Barta bounds for the 3pπ level of NC¹²⁺ at R = 2

An electron in ℝ³ has H = −½Δ − 7/r_A − 6/r_B in atomic units, with A and B fixed 2 apart. With ξ = (r_A+r_B)/2 and η = (r_B−r_A)/2, 3pπ is ρe^(iφ)f(ξ)g(η), in cylindrical ρ and φ, where f has one node and g has no node. We enclose its energy E without any integral.

Bounds are rounded outwards (lower ones down, upper ones up). Gaps come from the printed bounds.

For E = −(1/2)p², 2r_Ar_B(H−E) acts on fg as the sum of
X = −(ξ²−1)∂² − 4ξ∂ + p²(ξ²−1) − 26ξ and Y = −(1−η²)∂² + 4η∂ + p²(1−η²) − 2η.
X's second eigenvalue α and Y's lowest β grow with p and cancel at 3pπ, so α + β ≥ 0 at some p proves E ≥ −(1/2)p². Barta's inequality, applied between the nodes, keeps them within the ranges of Xf/f and Yg/g for trial functions with the right numbers of nodes. These ratios have poles unless Xf and Yg vanish at the nodes.

From below, take p = 3.175, t = (ξ−1)/(ξ+1) in [0,1), and f = (ξ+1)^(2.1) e^(−3.175ξ)h(t). Then Xf/f has the term (6.35×4.1 − 26)ξ ≥ 0.035, and the rest is −17.535 − 6.51t − [t(1−t)²h″ + (2 − 10.5t − 4.2t²)h′]/h. Put h = (t−0.181)exp(∫v dt) with v = ℓ + (t−0.181)(−0.02), where ℓ ≈ 0.1569 has the least degree that makes Xf vanish at 0.181. That makes the rest
−6.8063 + 0.0204t + 0.0883t² − 0.0630t³ + 0.0072t⁴ − 0.0004t⁵,
which runs from −6.8063 at t = 0 to −6.7538 at 1. Adding the ξ term's 0.035, α ≥ −6.772.
Put g = exp(∫v dη) with v = 0.98 + 2.03η − 0.8η². Then Yg/g = 10.0806 − 2η − 10.0806η² − (1−η²)(2.9904 + 2.3788η + 2.5529η² − 3.248η³ + 0.64η⁴) + 4η(0.98 + 2.03η − 0.8η²)
= 7.0902 − 0.4588η − 1.5231η² + 2.4268η³ + 1.9129η⁴ − 3.248η⁵ + 0.64η⁶,
whose turning and end values are 9.4000 at η = −1, 6.8232 at −0.59, 7.1196 at −0.12, 6.8098 at 0.53, 6.8911 at 0.88 and 6.8400 at 1. So β ≥ 6.809, α + β ≥ 0.037, and E ≥ −(1/2)(3.175)² ≥ −5.041. Here and below, coefficients are shown rounded, but each step and value uses the exact ones.

From above, take p = 3.15, and f = (ξ+1)^(2.12) e^(−3.15ξ)h(t). Then Xf/f has the term (6.3×4.12 − 26)ξ ≤ −0.044, and the rest is −17.596 − 6.6144t − [t(1−t)²h″ + (2 − 10.36t − 4.24t²)h′]/h. Put h = (t−0.183)exp(∫v dt) with v = ℓ + (t−0.183)(−0.02), where ℓ ≈ 0.1550 has the least degree that makes Xf vanish at 0.183. That makes the rest
−6.9844 − 0.0922t + 0.0923t² − 0.0631t³ + 0.0071t⁴ − 0.0004t⁵,
which runs from −6.9844 at t = 0 to −7.0407 at 1. Adding the ξ term's −0.044, α ≤ −7.028.
Put g = exp(∫v dη) with v = 1.17 + 1.69η − 0.69η². Then Yg/g = 9.9225 − 2η − 9.9225η² − (1−η²)(3.0589 + 2.5746η + 1.2415η² − 2.3322η³ + 0.4761η⁴) + 4η(1.17 + 1.69η − 0.69η²)
= 6.8636 + 0.1054η − 1.3451η² + 2.1468η³ + 0.7654η⁴ − 2.3322η⁵ + 0.4761η⁶,
whose turning and end values are 6.8400 at η = −1, 6.0024 at −0.76, 6.8658 at 0.04, 6.8255 at 0.41, 6.8652 at 0.75 and 6.6800 at 1. So β ≤ 6.866, α + β ≤ −0.162, and E ≤ −(1/2)(3.15)² ≤ −4.961.

At p = 3.175, α's floor −6.772 becomes −13.32 with the node 0.181 at 0.171, −8.31 with the node 0.181 at 0.191 and −6.773 without the coefficient −0.02. At p = 3.175, β's floor 6.809 becomes 2.92 without the coefficient 0.98, −1.28 without the coefficient 2.03 and 6.04 without the coefficient −0.8. Without (ξ+1)^(2.1), Xf/f would fall like −13.3ξ and give no bound.

Tuning p, the nodes and the polynomials in the two exponents, of the listed degrees in t and η, gives these bounds on E. It starts from a fit to the finite-difference results below. The slack is how far the floors lie under α and β at the true p.
degrees | lower | upper | gap/(−E) | slack under α, β | time
1, 0 | −7.57 | −4.49 | 61% | 0.009, 9 | 70 ms
1, 1 | −6.91 | −4.89 | 40% | 0.009, 7 | 90 ms
2, 2 | −5.12 | −4.96 | 3.2% | 0.0009, 0.6 | 0.1 s
2, 3 | −5.027 | −4.999 | 0.56% | 0.0009, 0.08 | 0.1 s
3, 4 | −5.026 | −4.999 | 0.54% | 3×10⁻⁶, 0.08 | 0.2 s
4, 6 | −5.0123 | −5.0096 | 0.054% | <10⁻⁶, 0.009 | 0.2 s
5, 8 | −5.01067 | −5.01040 | 0.0054% | <10⁻⁶, 0.0006 | 0.2 s

Finite differences, uncertified, give E ≈ −5.01055 and α = −β ≈ −6.864, with f vanishing at t ≈ 0.182. At degree 3, the best Yg/g touches its floor at −0.60 (weight 0.16), 0.54 (weight 0.69) and 1.00 (weight 0.15), the weights being the Lagrange multipliers of the search for the highest floor. As a distribution these have ⟨η⟩ = 0.43 and ⟨η²⟩ = 0.41, against the true 0.47 and 0.39.